Temple's inequality for a hindered plane rotor

(a) A plane rotor has H = −d²/dθ² + V with V = −(1/5) cos θ + (1/5) cos 2θ, on 2π-periodic functions and in units of its rotational constant. E₀ is its lowest energy. Enclose E₀ from the mean and variance of H in simple states, with a proved bound on the next level.
(b) As in (a), with V = −cos θ + (1/5) cos 2θ.

Bounds are rounded outwards (lower ones down, upper ones up), ρ is rounded down, and energy variances are rounded up. Gaps and percentages come from the rounded numbers as printed.

(a) The ground state has no node, so work among states even in θ. With c = cos θ ∈ [−1, 1], V = 2c²/5 − c/5 − 1/5.

Let E₁ be the next level in this sector. Without V, level n is n². Since
  V + 9/40 = 2c²/5 − c/5 + 1/40 = (2/5)(c − 1/4)² ≥ 0
min–max gives E₁ ≥ 1 − 9/40 = 31/40.

If E₁ ≥ ρ, then (H − E₀)(H − ρ) ≥ 0, so a state of mean energy η < ρ and variance σ² gives Temple's bounds η − σ²/(ρ − η) ≤ E₀ ≤ η. Take ρ = 3/4.

For ψ = 1 + c/6, Hψ = c³/15 + 11c²/30 − c/15 − 1/5. Averaging over the normalized measure, ⟨cⁿ⁺²⟩/⟨cⁿ⟩ = (n + 1)/(n + 2) and odd moments vanish, so ⟨c²⟩ = 1/2, ⟨c⁴⟩ = 3/8 and ⟨c⁶⟩ = 5/16. Then
  ‖ψ‖² = ⟨c²/36 + c/3 + 1⟩ = 1/72 + 1 = 73/72
  (ψ, Hψ) = ⟨c⁴/90 + 23c³/180 + 16c²/45 − c/10 − 1/5⟩ = 1/240 + 8/45 − 1/5 = −13/720
  ‖Hψ‖² = ⟨c⁶/225 + 11c⁵/225 + 113c⁴/900 − 17c³/225 − 32c²/225 + 2c/75 + 1/25⟩ = 1/720 + 113/2400 − 16/225 + 1/25 = 5/288
so η = (−13/720)/(73/72) = −13/730 and σ² = (5/288)/(73/72) − (13/730)² < 0.0169. Thus E₀ ≥ −13/730 − 0.0169/(3/4 + 13/730) > −0.039819.

For ψ = 1 + c/6 − c²/12, Hψ = −c⁴/30 + c³/12 + c²/20 − c/15 − 1/30. With ⟨c⁸⟩ = 35/128 as well,
  ‖ψ‖² = ⟨c⁴/144 − c³/36 − 5c²/36 + c/3 + 1⟩ = 1/384 − 5/72 + 1 = 1075/1152
  (ψ, Hψ) = ⟨c⁶/360 − c⁵/80 − 17c⁴/720 + 7c³/72 + c²/24 − 13c/180 − 1/30⟩ = 1/1152 − 17/1920 + 1/48 − 1/30 = −59/2880
  ‖Hψ‖² = ⟨c⁸/900 − c⁷/180 + 13c⁶/3600 + 23c⁵/1800 − 23c⁴/3600 − 11c³/900 + c²/900 + c/225 + 1/900⟩ = 7/23040 + 13/11520 − 23/9600 + 1/1800 + 1/900 = 9/12800
so η = (−59/2880)/(1075/1152) = −118/5375 and σ² = (9/12800)/(1075/1152) − (118/5375)² < 0.000272. Thus E₀ ≥ −118/5375 − 0.000272/(3/4 + 118/5375) > −0.022306.

So −0.022306 ≤ E₀ ≤ −0.021953, a gap of 0.17% of the zero-point energy (0.203). Numerically (uncertified) E₀ ≈ −0.0219878. On the same scale the lower bounds −0.039819 and −0.022306 miss it by 8.8% and 0.16%, and the upper bounds −0.017808 and −0.021953 by 2.1% and 0.017%. Weinstein's η − σ, which is first order in σ, gives only E₀ ≥ −0.038446 for the last state.

(b) With c = cos θ ∈ [−1, 1], V = 2c²/5 − c − 1/5.

Without V, level n is n². Since
  V + 4/5 = 2c²/5 − c + 3/5 = (1 − c)(3/5 − 2c/5) ≥ 0
min–max gives E₁ ≥ 1 − 4/5 = 1/5.

Take ρ = 1/5.

For ψ = 1 + 2c/3, Hψ = 4c³/15 − 4c²/15 − 7c/15 − 1/5. Averaging over the normalized measure, ⟨cⁿ⁺²⟩/⟨cⁿ⟩ = (n + 1)/(n + 2) and odd moments vanish, so ⟨c²⟩ = 1/2, ⟨c⁴⟩ = 3/8 and ⟨c⁶⟩ = 5/16. Then
  ‖ψ‖² = ⟨4c²/9 + 4c/3 + 1⟩ = 2/9 + 1 = 11/9
  (ψ, Hψ) = ⟨8c⁴/45 + 4c³/45 − 26c²/45 − 3c/5 − 1/5⟩ = 1/15 − 13/45 − 1/5 = −19/45
  ‖Hψ‖² = ⟨16c⁶/225 − 32c⁵/225 − 8c⁴/45 + 32c³/225 + 73c²/225 + 14c/75 + 1/25⟩ = 1/45 − 1/15 + 73/450 + 1/25 = 71/450
so η = (−19/45)/(11/9) = −19/55 and σ² = (71/450)/(11/9) − (19/55)² = 59/6050. Thus E₀ ≥ −19/55 − (59/6050)/(1/5 + 19/55) = −109/300 > −0.36334.

For ψ = 1 + 3c/4 + c²/12, Hψ = c⁴/30 + 13c³/60 − c²/30 − 2c/5 − 11/30. With ⟨c⁸⟩ = 35/128 as well,
  ‖ψ‖² = ⟨c⁴/144 + c³/8 + 35c²/48 + 3c/2 + 1⟩ = 1/384 + 35/96 + 1 = 175/128
  (ψ, Hψ) = ⟨c⁶/360 + 31c⁵/720 + 139c⁴/720 + 19c³/120 − 131c²/360 − 27c/40 − 11/30⟩ = 1/1152 + 139/1920 − 131/720 − 11/30 = −1369/2880
  ‖Hψ‖² = ⟨c⁸/900 + 13c⁷/900 + 161c⁶/3600 − 37c⁵/900 − 59c⁴/300 − 119c³/900 + 83c²/450 + 22c/75 + 121/900⟩ = 7/23040 + 161/11520 − 59/800 + 83/900 + 121/900 = 19261/115200
so η = (−1369/2880)/(175/128) = −2738/7875 and σ² = (19261/115200)/(175/128) − (2738/7875)² < 0.00141. Thus E₀ ≥ −2738/7875 − 0.00141/(1/5 + 2738/7875) > −0.35026.

So −0.35026 ≤ E₀ ≤ −0.34768, a gap of 0.57% of the zero-point energy (0.452). Numerically (uncertified) E₀ ≈ −0.347987. On the same scale the lower bounds −0.36334 and −0.35026 miss it by 3.4% and 0.50%, and the upper bounds −0.34545 and −0.34768 by 0.56% and 0.068%. Weinstein's η − σ, which is first order in σ, gives only E₀ ≥ −0.38524 for the last state.